Ground-state phase diagram of the hard-core lattice gas on the chain

The infinite chain has a site at every integer x, and R is the distance between two sites. Each site has an occupation n = 0 or 1, and H = Σ V nᵢnⱼ − Σ μ nᵢ, counting each pair once, with couplings labelled by symmetry class. No two particles may form a pair of class 1, 2 or 3.

class | R² | example | pairs per site
1 | 1 | 0 to 1 | 1
2 | 4 | 0 to 2 | 1
3 | 9 | 0 to 3 | 1
4 | 16 | −3 to 1 | 1
6 | 36 | −4 to 2 | 1
7 | 49 | −5 to 2 | 1

Bound the ground-state energy per site, E₀, for all real V₄, V₆, V₇ and μ.

With spatial averages θ = ⟨n⟩ and P = ⟨nᵢnⱼ⟩, the energy per site is E = −μθ + V₄P₄ + V₆P₆ + V₇P₇. An inequality that holds in every state of a small cluster can be averaged over all the cluster's symmetry images. That makes it a linear constraint on these moments in any configuration, periodic or not. Below, a, b, c, … are the values on a cluster's sites, in order, and brackets give the classes of their pairs.

On the straight row a at −4, b at 0, c at 2, d at 3 [bc, bd, cd excluded; ab in class 4; ac in 6; ad in 7], the integer N = b+c+d−a has ⟨N⟩ = 2θ and ⟨N²⟩ = 4θ − 2P₄ − 2P₆ − 2P₇, so N(N−1) ≥ 0 gives L₁ = θ − P₄ − P₆ − P₇ ≥ 0.
On the straight row a at −3, b at −2, c at −1, d at 0, e at 1, f at 2, g at 3, k at 4, add these lines, whose means follow the arrows:
  a + k − 2(b + c + d + e + f + g) → −10θ
  2(bf + cg) − (ae + dk) → 2P₄
  −(ag + bk) → −2P₆
  −4ak → −4P₇
  2bg − (af + ck) → 0, in a further class 5, with R² = 25
Over 19 allowed states the least sum is −2, so L₂ = 1 − 5θ + P₄ − P₆ − 2P₇ ≥ 0.

These, with the obvious P₄ ≥ 0, P₆ ≥ 0 and P₇ ≥ 0, enclose a polytope with 5 vertices. As E is linear, its least value at a vertex bounds E₀ from below.

vertex | k with Lₖ = 0 | θ | P₄ | P₆ | P₇ | E
I | 1 | 0 | 0 | 0 | 0 | 0
II | 1, 2 | 1/4 | 1/4 | 0 | 0 | (V₄ − μ)/4
III | 2 | 1/5 | 0 | 0 | 0 | −μ/5
IV | 1, 2 | 1/6 | 0 | 1/6 | 0 | (V₆ − μ)/6
V | 1, 2 | 1/7 | 0 | 0 | 1/7 | (V₇ − μ)/7

Periodic structures realize these:
I: the empty lattice.
II: particles only where x ≡ 0 mod 4 (4-site cell).
III: particles only where x ≡ 0 mod 5 (5-site cell).
IV: particles only where x ≡ 0 mod 6 (6-site cell).
V: particles only where x ≡ 0 mod 7 (7-site cell).

As all 5 are realized, the bound is always exact. A realized vertex is a ground state wherever no adjacent vertex (in brackets) is lower, for example:
III: μ ≥ 0 (I), 5V₄ ≥ μ (II), 5V₆ + μ ≥ 0 (IV), 5V₇ + 2μ ≥ 0 (V).
IV: μ ≥ V₆ (I), 3V₄ ≥ 2V₆ + μ (II), 5V₆ + μ ≤ 0 (III), 6V₇ + μ ≥ 7V₆ (V).
V: μ ≥ V₇ (I), 7V₄ ≥ 4V₇ + 3μ (II), 5V₇ + 2μ ≤ 0 (III), 7V₆ ≥ 6V₇ + μ (IV).

The last table starts from the box in which each moment has its own range, and admits the Lₖ by cluster size. It counts the region's vertices and those that a structure realizes. The searches whose results were kept took 0.05 s, with candidate clusters and inequalities already listed.

inequalities | vertices | realized | relative volume
none | 16 | 1 | 20200
up to 4 sites | 5 | 1 | 840
up to 8 sites | 5 | 5 | 1.00